Lower bounds from spin-reflection positivity for an 11-site piece of the triangular lattice in the attractive Hubbard model

The sites, with one orbital each, lie on a triangular grid:

 1   2   3   4   5   6
   7   8   9  10  11

The 19 nearest-neighbour bonds are 1–2–3–4–5–6, 7–8–9–10–11, 1–7, 2–7, 2–8, 3–8, 3–9, 4–9, 4–10, 5–10, 5–11 and 6–11. The Hamiltonian is H = −Σ tᵢⱼhᵢⱼ + U Σ nᵢ↑nᵢ↓, where hᵢⱼ = Σσ (c†ᵢσ cⱼσ + h.c.) hops along a bond. The hopping tᵢⱼ is −1.5 on 2–3 and 4–5, and −1 on the other bonds, with U = −2.

E(N) is the lowest energy of this finite lattice model with N electrons. We certify E(12) and its even neighbours.

Bounds are rounded outwards (lower ones down, upper ones up), unless marked ≈. Differences and percentages come from the printed numbers, and errors marked < are rounded up.

Every multiplet of 12 electrons has a state with six of each spin. Its amplitudes form a 462×462 matrix W, indexed by the up and down occupations a and b. H acts as L(W) = TW + WT + D∘W, where T is the one-body operator for six spinless fermions, ∘ multiplies entries and D(a, b) = −2a·b. So D is minus a Gram matrix.

Replacing a Hermitian W by |W| can't raise that term and changes no other, so some lowest state has W₀ ⪰ 0 (Lieb). If W ≻ 0 and L(W) ⪰ eW, then E(12) tr(W₀W) = tr(W₀L(W)) ≥ e tr(W₀W). This matrix form of Barta's bound needs only 462×462 factorizations for 213,444 amplitudes. The one-electron levels are −2.3706, −2.1883, −1.5574, −1.5543, −0.7329, −0.4694, 0.0338, 0.3828, 1.5059, 3.0146 and 3.9357. W = 1 has L(W) = 2T − 12, so the lowest six give e ≈ 2×(−8.8729) − 12 = −29.7458. The best determinant found gives −24.35534 and a converged Lanczos vector −25.00603. Errors below are measured from the latter, as shares of the correlation energy between the two, 0.65069.

The matrix exp(−βT) is a number-projected BCS state, and multiplying its entries by exp(−gD), a Gutzwiller factor, keeps it positive. With tr W² = 1 and δ = 10⁻⁷ added to the diagonal, the largest e and the Rayleigh quotient bracket E(12) (a dash is below −100):

β | g = 0 | g = 0.05 | g = 0.1 | g = 0.2 | g = 0.3
0.3 | [−26.7, −21.7] | [−26.8, −21.3] | [−27.0, −20.7] | [−27.3, −19.7] | [−27.7, −18.6]
0.5 | [−28.7, −23.6] | [−25.98, −23.4] | [−26.2, −23.1] | [−26.6, −22.2] | [−26.9, −21.1]
0.7 | [−89, −24.27] | [−27.5, −24.24] | [−25.70, −24.10] | [−26.1, −23.5] | [−26.5, −22.5]
1.5 | [–, −24.52] | [−54, −24.75] | [−31.2, −24.85] | [−26.5, −24.71] | [−25.97, −24.14]
3 | [–, −24.42] | [−70, −24.70] | [−55, −24.86] | [−44, −24.85] | [−38, −24.41]
10 | [–, −24.32] | [–, −24.60] | [–, −24.77] | [–, −24.79] | [–, −24.39]

The best lower bound here, at β = 0.7 and g = 0.1, errs by 107%, and the best upper bound, at β = 3 and g = 0.1, by 22%. The latter state's own lower bound is worse than that of W = 1. Lanczos vectors grown from W = 1 needn't be positive, so δ is tuned for their lower bounds.

steps | least eigenvalue of W | δ | E(12) ≥ | error | E(12) ≤ | error
4 | −0.03 | 0.1 | −27.15 | 329% | −22.923 | 320%
8 | −0.008 | 0.03 | −25.70 | 107% | −24.723 | 43%
12 | −0.004 | 0.1 | −26.48 | 227% | −24.964 | 6.5%
16 | −8×10⁻⁴ | 0.01 | −25.81 | 124% | −25.0019 | 0.63%
24 | −5×10⁻⁵ | 3×10⁻⁴ | −25.065 | 9.1% | −25.00600 | 0.0046%
32 | 8×10⁻⁷ | 10⁻⁴ | −25.017 | 1.7% | −25.00603 | <0.002%

After 93 Lanczos steps, W's eigenvalues begin 0.896, 0.220, 0.198, 0.166 and 0.141. With δ = 10⁻⁷ it proves −25.00605 ≤ E(12) ≤ −25.00603, in 1 s. Other sectors go the same way.

N | size of W | free electrons | E(N) ≥ | E(N) ≤ | E(N) − E(N − 2)
6 | 165 | −12.2326 | −14.8885 | −14.8884 | –
8 | 330 | −15.3412 | −19.1092 | −19.1091 | [−4.2208, −4.2206]
10 | 462 | −16.8070 | −22.1741 | −22.1740 | [−3.0650, −3.0648]
12 | 462 | −17.7458 | −25.0061 | −25.0060 | [−2.8321, −2.8319]
14 | 330 | −17.6782 | −27.2598 | −27.2597 | [−2.2538, −2.2536]
16 | 165 | −16.9126 | −28.9282 | −28.9281 | [−1.6685, −1.6683]

So at N = 12 the next pair costs 0.5781 to 0.5785 more than the last, against 1.0064 for free electrons.